Moment hierarchy for the spin-1/2 Heisenberg model on the rhombus-decorated Union Jack lattice, J = (1, 1, 1)

Spins 1/2 sit on the infinite Union Jack lattice with every bond replaced by two paths of two bonds. Its 2D cell has 14 sites (A, B, C1 to C4, D1 to D8), and C1(−1,0) is C1 shifted by (−1,0) cells. Each cell's 24 bonds form three symmetry classes:
class 1, J₁ = 1: A–C1, A–C1(−1,0), A–C2, A–C2(0,1), A–C3, A–C3(0,−1), A–C4, A–C4(1,0) (making a connected net)
class 2, J₂ = 1: A–D1, A–D2(−1,0), A–D3(−1,0), A–D4(−1,−1), A–D5(0,−1), A–D6(0,−1), A–D7, A–D8 (making eight-arm stars)
class 3, J₃ = 1: B–D1, B–D2, B–D3, B–D4, B–D5, B–D6, B–D7, B–D8(1,1) (making eight-arm stars)
H = Σ J Sᵢ·Sⱼ counts each bond once, with ħ = 1. Bound the ground-state energy per site, e.

Bounds and proved ranges are rounded outwards (lower ends down, upper ends up). Gaps and percentages come from the printed numbers.

Let c₁, c₂, c₃ be the means of ⟨S·S⟩ over each class. Then e = (4/7)c₁ + (4/7)c₂ + (4/7)c₃. Squares give a first bound. Their four-spin terms cancel by S×S = iS, and an unbonded pair is given its extreme S·S.
Let S be A's spin, and L₁ the sum over C1, C1(−1,0), C2, C2(0,1), C3, C3(0,−1), C4, C4(1,0) and L₂ the sum over D1, D2(−1,0), D3(−1,0), D4(−1,−1), D5(0,−1), D6(0,−1), D7, D8. For U = −9S − 0.5 L₁ − 0.5 L₂ + iS×(L₁ + L₂) and V = 4.5 + S·(L₁ + L₂),
  0 ≤ U†·U + V² = 81 + 34S·L₁ + 34S·L₂ + L₁² + 2L₁·L₂ + L₂².
On average S·L₁ = 8c₁, S·L₂ = 8c₂, L₁² ≤ 20, L₁·L₂ ≤ 16 and L₂² ≤ 20, so 272c₁ + 272c₂ ≥ −153.
Let S be B's spin, and L₃ the sum over D1, D2, D3, D4, D5, D6, D7, D8(1,1). For U = −5S − 0.5 L₃ + iS×L₃ and V = 2.5 + S·L₃,
  0 ≤ U†·U + V² = 25 + 18S·L₃ + L₃².
On average S·L₃ = 8c₃ and L₃² ≤ 20, so 144c₃ ≥ −45.
Multiplying by 0.002101 and 0.003968 and adding gives e ≥ −0.50002 + R, with the remainder R = −0.00005 c₁ − 0.00005 c₂ + 0.00004 c₃ (rounded away from zero). Since c₁ ≤ 1/4, c₂ ≤ 1/4 and c₃ ≥ −3/4, R ≥ −0.00006. So e ≥ −0.5001.

Any state bounds e from above. These repeat a unit along the given cell vectors, perhaps with commuting or disjoint gates on top, so that interval arithmetic can evaluate them on the infinite lattice.
optimized unit | repeated by | e ≤
14 unentangled spins | (1,0) (0,1) | −0.4285
14 spins with 24 commuting gates exp(−iθSᶻSᶻ), one a bond, in local axes | (1,0) (0,1) | −0.4935
two 14-site clusters | (1,0) (0,2) | −0.4716
one 14-site cluster joined by two 4-site gates | (1,0) (0,1) | −0.4859

The matrix ⟨P†Q⟩ over any list of operators is positive semidefinite in every state. A ground state averaged over symmetries keeps its energy, so entries can be equated under translations and 16 point operations, and many vanish or coincide by spin symmetries and time reversal. Optimizing over the remaining entries, or moments, is a semidefinite program, whose dual certificate is verified in interval arithmetic. Lists are centred on A, B, C1 and D1, with 1 included, and reach is the sum of an operator's sites' distances from the centre, in bonds. For example, with A, C1, D1 as sites 0 to 2, the matrix's real part, summed over components, includes
P \ Q | S₀ | S₁ | S₂ | iS₀×S₁ | iS₀×S₂
S₀ | 3/4 | c₁ | c₂ | −c₁ | −c₂
S₁ | c₁ | 3/4 | ⟨S₁·S₂⟩ | c₁ | 0
S₂ | c₂ | ⟨S₁·S₂⟩ | 3/4 | 0 | c₂
iS₀×S₁ | −c₁ | c₁ | 0 | 3/8 − (1/2)c₁ | (1/2)⟨S₁·S₂⟩
iS₀×S₂ | −c₂ | 0 | c₂ | (1/2)⟨S₁·S₂⟩ | 3/8 − (1/2)c₂

rung | operators added (how many at each centre) | moments | e ≥ | relative gap to −0.4935 | uncertified c₁, c₂, c₃ | seconds
1 | Sᵢ to reach 1 (17+9+3+3) | 23 | −1.2858 | 161% | −0.750, −0.750, −0.750 | <0.1
2 | Sᵢ to reach 3 (89+61+44+32) | 159 | −1.2858 | 161% | −0.750, −0.750, −0.750 | 0.1
3 | Sᵢ·Sⱼ on bonds to reach 3 (32+16+32+24) | 247 | −0.7790 | 58% | −0.449, −0.449, −0.465 | 0.2
4 | Sᵢ×Sⱼ on bonds to reach 1 (16+8+2+2) | 247 | −0.5676 | 15% | −0.323, −0.323, −0.347 | 0.3
5 | rank-2 SᵢSⱼ on bonds to reach 1 (16+8+2+2) | 247 | −0.5676 | 15% | −0.323, −0.323, −0.347 | 0.3
6 | products of spins two steps apart to reach 2 (384+96+90+66) | 1329 | −0.4967 | 0.65% | −0.280, −0.278, −0.311 | 3
7 | Sᵢ to reach 5 (217+189+152+118); Sᵢ×Sⱼ on bonds to reach 5 (112+72+60+44); rank-2 SᵢSⱼ on bonds to reach 3 (32+16+32+24) | 3973 | −0.4965 | 0.61% | −0.280, −0.277, −0.311 | 41
Rank 2 is the symmetric traceless part of the tensor product, and pairs two steps apart get all three products. The levels of an eight-arm star require 8c₁ ≥ −2.5, but rungs 1, 2, 3, 4 and 5 have −6.000, −6.000, −3.592, −2.584 and −2.584. Rung 6 has −2.240.

Starting from rung 6's −0.4967, each group of operators is either dropped or extended by one shell, and the extensions' gains were used to choose rung 7:
operators | e ≥ if dropped | next reach (how many) | moments | e ≥ if extended
Sᵢ | −0.4995 | 4 (105+77+132+100) | 1441 | −0.4965
Sᵢ·Sⱼ on bonds | −0.4967 | 5 (112+72+60+44) | 2172 | −0.4967
Sᵢ×Sⱼ on bonds | −0.4993 | 3 (32+16+32+24) | 2046 | −0.4966
rank-2 SᵢSⱼ on bonds | −0.4967 | 3 (32+16+32+24) | 2046 | −0.4967
products of spins two steps apart | −0.5676 | not run | – | –
Dropping products of spins two steps apart costs most, 0.0709 or 2216% of that rung's gap. Adding Sᵢ·Sⱼ on bonds gained 0.5068 at first, but none of that is lost by dropping them now.

Rung 7 raises the −0.5001 worked out above to −0.4965, with a separate certificate that isn't printed. So −0.4965 ≤ e ≤ −0.4935, which is 0.0650 to 0.0680 below the unentangled state's −0.4285. Quantum Monte Carlo on 896 sites at temperature 1/40 gives an uncertified −0.4952 ± 0.0001, 43% of the way from the lower bound to the upper. Minimizing and maximizing a mean under rung 6 and e ≤ −0.4935 bounds it too.
symmetry-averaged mean | rung 7, uncertified | best trial state | proved range
c₁ | −0.280 | −0.280 | −0.296 to −0.258
c₂ | −0.277 | −0.275 | −0.294 to −0.256
c₃ | −0.311 | −0.309 | −0.313 to −0.303
S·S on A–B (2 steps) | 0.194 | not run | 0.158 to 0.223
S·S on A–A(1,0) (2 steps) | 0.205 | not run | 0.158 to 0.238
S·S on A–D2 (3 steps) | −0.220 | not run | −0.254 to −0.183
S·S on A–D4 (3 steps) | −0.220 | not run | not run
S·S on A–A(1,1) (4 steps) | 0.200 | not run | not run

At other values of J₂, rung 6 and a state with commuting gates, its repeating unit and angles chosen afresh for each row, give these bounds, beside the rung's uncertified means:
J₂ | e ≥ | e ≤ | relative gap | c₁ | c₂ | c₃ | S·S on A–B
0.25 | −0.3858 | −0.3834 | 0.63% | −0.31 | −0.23 | −0.31 | 0.17
0.5 | −0.4204 | −0.4180 | 0.57% | −0.30 | −0.25 | −0.31 | 0.19
0.75 | −0.4577 | −0.4549 | 0.62% | −0.29 | −0.27 | −0.31 | 0.19
1.25 | −0.5369 | −0.5333 | 0.68% | −0.27 | −0.28 | −0.31 | 0.20
1.5 | −0.5779 | −0.5739 | 0.70% | −0.27 | −0.29 | −0.31 | 0.20
2 | −0.6617 | −0.6568 | 0.75% | −0.26 | −0.30 | −0.31 | 0.20